Zero-point energy of ²⁰⁹Bi¹⁹F from local energies

The ³Σ⁻ state of ²⁰⁹Bi¹⁹F, not rotating and with electron spin ignored, is modelled in cm⁻¹ on the whole line by

H = −2.478 d²/dx² + V, V = 29460y² − 500y³ + 2200y⁴, y = 1 − e⁻ˣ < 1.

Here x = 1.6(r − 2.041) for a bond length r in Å, and the reduced mass 17.415 u gives the kinetic coefficient K = 2.478. V was fitted to B3LYP/def2-TZVPP energies from 1.83 to 2.38 Å (rms error 2 cm⁻¹ about its unrounded minimum) and made to keep a single well outside that range; the rounded numbers define H.

Enclose the lowest eigenvalue E₀, and test the spectroscopic formulas for ²⁰⁹Bi¹⁹F against it. All claims are about this model, not about experiment.

Bounds, including any figure marked "at least", are rounded outwards (lower ones down, upper ones up). Slacks and percentages come from the printed numbers.

Expanding, V = 29460(x² − 1.017x³ + 0.6835x⁴ + …). Perturbation theory then gives levels Y₀₀ + ωₑ(v + ½) − ωₑxₑ(v + ½)², with ωₑ = 2√(2.478·29460) = 540.377202, ωₑxₑ = 2.264848 and Dunham's constant Y₀₀ = 0.074495.

A Morse curve D(y − η)² has levels (2v + 1)√(KD)(1 − η) − K(v + ½)². With D = 29449 and η = 3.4×10⁻⁵, V minus that curve is about −3.404×10⁻⁵ + 2.003y + 11y² − 500y³ + 2200y⁴, which is at least −0.036 (lowest at y = −0.028). So

E₀ ≥ √(2.478·29449)·0.999966 − 2.478/4 − 0.036 ≥ 269.47.

For A = d/dx + W(y), H = K A†A + U with U = V − KW² + K(1 − y)dW/dy, so E₀ ≥ min U. A linear W repeats the Morse comparison. A term wy² in W would cancel the −500y³ at w ≈ −0.925, and keeps U bounded below for |w| < √(2200/2.478) = 29.8. Take

W = −0.50847 + 109.08y − 0.92y²,
U ≈ 269.6596 + 0.01937y − 22.11y² − 2.648y³ + 2198y⁴.

U has minima 269.6035 at y = −0.071 and 269.6044 at y = 0.071, so E₀ ≥ 269.603. That removes 59% of the Morse bound's slack. It is still 0.093 under the best upper bound below, 269.6962582. In an uncertified grid solution the discarded K⟨A†A⟩ accounts for 8.1×10⁻⁵ cm⁻¹, and the rest is the mean of U above the bound.

From above, take φ = exp(−108.69x − 109.2e⁻ˣ). Integrating by parts, 218.4⟨yⁿ⁺¹⟩ = (1.02 − n)⟨yⁿ⟩ + n⟨yⁿ⁻¹⟩, so ⟨y⟩ = 0.004670, ⟨y²⟩ = 0.00457918226, ⟨y³⟩ = 2.2221×10⁻⁵ and ⟨y⁴⟩ = 6.26994×10⁻⁵. The kinetic energy is 2.478·108.69/2, and

E₀ ≤ ⟨H⟩ ≈ 134.666910 + 134.902710 − 0.011110 + 0.137939, at most 269.69645.

The local energy Hφ/φ ≈ 269.953 + 5.412y − 89.26y² − 500y³ + 2200y⁴ has variance σ² = 0.27969. Also V ≥ 29500(y − 0.0001)² − 1, which puts E₁ above 804.4. Temple's inequality, E₀ ≥ ⟨H⟩ − σ²/(E₁ − ⟨H⟩), then lowers ⟨H⟩ by 0.27969/(804.4 − 269.69645) ≈ 0.000523, to E₀ ≥ 269.69592.

Now multiply φ by a polynomial F(y). Any positive ψ gives Barta's bound E₀ ≥ min Hψ/ψ, which is the factorization with W = −ψ′/ψ; a linear program chooses F for it. Temple's bound uses the F of lowest energy (Ritz's). Each slack is the distance below 269.6962582, relative to the anharmonic shift |E₀ − ωₑ/2| = 0.492.

degree ≤ | Barta | slack | Temple | slack | Ritz (upper) | time
0 | 266.49 | 652% | 269.69592 | 0.069% | 269.69645 | 200 ms
2 | 269.40 | 60% | 269.69591 | 0.071% | 269.69640 | 400 ms
4 | 269.618 | 16% | 269.6962571 | 0.00022% | 269.6962584 | 500 ms
6 | 269.69542 | 0.17% | 269.6962581 | 2.0×10⁻⁵% | 269.6962582 | 800 ms
8 | 269.696195 | 0.013% | 269.6962581 | 2.0×10⁻⁵% | 269.6962582 | 0.98 s

Barta's certificate for degree ≤ 4 is F = 1 − 0.00142y + 0.06y² + 0.356y³ + 0.11y⁴. Its local energy dips to 269.6187 at y = −0.069 and 269.6187 at y = 0.065, while φ has an rms width of 0.068 in y. Sturm's theorem shows that neither F nor (H − 269.618)(Fφ)/φ has a root with y ≤ 1.

Barta's bound passes Temple's for φ alone at degree 8. For ²⁰⁹Bi¹⁹F the best enclosure is 269.6962581 ≤ E₀ ≤ 269.6962582 cm⁻¹. Hence ωₑ/2 = 270.189 is too high by at least 0.49, ωₑ/2 − ωₑxₑ/4 = 269.6224 is too low by at least 0.073 and ωₑ/2 − ωₑxₑ/4 + Y₀₀ = 269.696884 is too high by at least 0.00062.

Gaps and ratios use the printed bounds unless stated. Intermediate decimals and uncertified values are each rounded from full precision. The final lower bound is the table's at degree 6, and the worked certificates are lower rungs.